How a potential on O8 polarizes the rest of squaric acid

Squaric acid, C₄H₂O₄, has the SMILES O=c1c(O)c(O)c1=O, whose order numbers its heavy atoms. It is held planar, with these (y, z) in Å: O1 (1.89, 1.64), C2 (0.85, 1.03), C3 (0.50, −0.42), O4 (1.23, −1.54), C5 (−0.85, −0.19), O6 (−1.96, −0.93), C7 (−0.69, 1.30), O8 (−1.42, 2.26), H on O4 (2.17, −1.29), H on O6 (−1.72, −1.88). Ĥ is the Coulomb Hamiltonian of 10 π electrons (48 more are frozen) in 8 orbitals: π₁² π₂² π₃² π₄² π₅² of Hartree–Fock (RHF) in cc-pVDZ, and the 3 virtual π combinations closest to the STO-3G space. Its rounded integrals define a finite-basis problem, not the continuum one. Energies are in Eh, with totals counted from E(RHF) = −452.058 Eh. The Fock levels are π₁ −0.673 (26% on O4), π₂ −0.615 (45% on O6), π₃ −0.579 (24% on O1), π₄ −0.529 (37% on O8), π₅ −0.374 (26% on C3), π₆ 0.160 (30% on C5), π₇ 0.172 (29% on C7) and π₈ 0.399. Percentages are uncertified weights of orbitals on atoms and, below, of vectors in excitations i → a of the RHF determinant (only the largest are listed).

ψ is the lowest of 1176 ¹A′ states (in Cs), with energy E₀. Let O_b be the number of π electrons on atom b, in Löwdin-orthogonalized projections of the valence STO-3G functions. Adding −εO_a to Ĥ, where a is O8, changes ⟨O_b⟩ by εR_b to first order. Bound R_b, first when b is C2. Bounds are rounded outwards. Widths are taken from the printed bounds; other table entries, intermediate steps and diagnostics use unrounded values.

As an exception, the self-response's ratio to the uncoupled one comes from the printed numbers. Its range is rounded outwards.

R_b = 2⟨f|K⁻¹|g⟩, where K = Ĥ − E₀, and f and g are the parts of O_aψ and O_bψ orthogonal to ψ. An untimed diagonalization, then verified, supplies ψ and the gap in K ⪰ Δ for each symmetry in which f has a part:
symmetry | states | lowest state | Δ | f consists of | ‖f‖ | ‖g‖ | ⟨f, g⟩
¹A′ | 1175 | 67% π₅ → π₇ | 0.329 | 30% π₄ → π₇ and 12% π₃ → π₇ | 0.559 | 0.6049 | 0.0076

For any x and y, with residuals r = f − Kx and s = g − Ky, J = ⟨f, y⟩ + ⟨x, s⟩ is off by ⟨r|K⁻¹|s⟩. As ‖2K⁻¹ − 1/Δ‖ ≤ 1/Δ, R_b lies in 2J + (⟨r, s⟩ ± ‖r‖‖s‖)/Δ (Barnsley–Robinson). With x = y = 0 this is (0.007616 ± 0.5590×0.6049)/0.329 ≈ [−1.01, 1.06]. Taking x = f/ω, with f's mean excitation energy ω = 0.519, and y likewise, gives 0.0592 + (0.004442 ± 0.1485×0.1482)/0.329 ≈ [0.00, 0.14]. Later rows make J stationary in larger spaces: the span of O_cψ over all atoms c, or excitations of the determinant. Widths are relative to the uncertified R_b = 0.0777.
x and y | dimension | ms | 2J | centre shift | ± | R_b | relative width | R_a
x = y = 0 | 0 | 6 | 0 | 0.023 | 1.028 | [−1.01, 1.06] | 2660% | [0.00, 1.90]
x ∝ f, y ∝ g | 1 | 8 | 0.059 | 0.014 | 0.067 | [0.00, 0.14] | 180% | [1.20, 1.34]
span of all O_cψ | 7 | 8 | 0.0712 | 0.0058 | 0.0477 | [0.029, 0.125] | 124% | [1.241, 1.319]
singles | 15 | 15 | 0.066 | 0.003 | 0.453 | [−0.39, 0.53] | 1180% | [0.97, 1.90]
up to doubles | 135 | 15 | 0.085 | −0.009 | 0.318 | [−0.25, 0.40] | 837% | [1.11, 1.75]
up to triples | 465 | 28 | 0.0839 | −0.016 | 0.0444 | [0.023, 0.113] | 116% | [1.25, 1.36]
up to quadruples | 900 | 71 | 0.0782 | −0.0018 | 0.0093 | [0.067, 0.086] | 24% | [1.269, 1.289]
up to quintuples | 1125 | 89 | 0.07782 | −0.00062 | 0.00065 | [0.0765, 0.0779] | 1.8% | [1.2717, 1.2737]

2J is no bound off the diagonal: it is too high in the row 'up to doubles' and too low in 'x ∝ f, y ∝ g'. The 7 vectors made from the correlated ψ give an interval 6.8 times narrower than the 135 excitations of the determinant.

For all atoms, beside the uncertified sum over uncoupled RHF orbitals:
b | bonds from O8 | ⟨f, g⟩ | uncoupled | x ∝ f, y ∝ g | span of all O_cψ | up to quintuples | first of all the trial spaces to fix the sign
O8 | 0 | 0.3124 | 1.185 | [1.20, 1.34] | [1.241, 1.319] | [1.2717, 1.2737] | x ∝ f, y ∝ g
C7 | 1 | −0.2690 | −0.933 | [−1.05, −0.91] | [−1.018, −0.924] | [−0.9683, −0.9670] | x ∝ f, y ∝ g
C2 | 2 | 0.0076 | 0.005 | [0.00, 0.14] | [0.029, 0.125] | [0.0765, 0.0779] | span of all O_cψ
C5 | 2 | −0.0059 | −0.024 | [−0.10, 0.07] | [−0.059, 0.029] | [−0.01401, −0.01309] | up to quadruples
O1 | 3 | −0.0093 | 0.003 | [−0.14, 0.00] | [−0.110, −0.030] | [−0.0691, −0.0670] | span of all O_cψ
C3 | 3 | −0.0241 | −0.195 | [−0.27, −0.10] | [−0.245, −0.159] | [−0.20253, −0.20171] | x ∝ f, y ∝ g
O6 | 3 | −0.0043 | −0.001 | [−0.069, 0.006] | [−0.054, −0.010] | [−0.0320, −0.0309] | span of all O_cψ
O4 | 4 | −0.0074 | −0.039 | [−0.095, −0.025] | [−0.088, −0.047] | [−0.06754, −0.06655] | x ∝ f, y ∝ g

Alternation of the sign with the number of bonds provably fails at C5 and O4. The uncoupled estimate has the wrong sign at O1. By the best bounds on R_a, the self-response is 1.07 to 1.08 times the uncoupled one.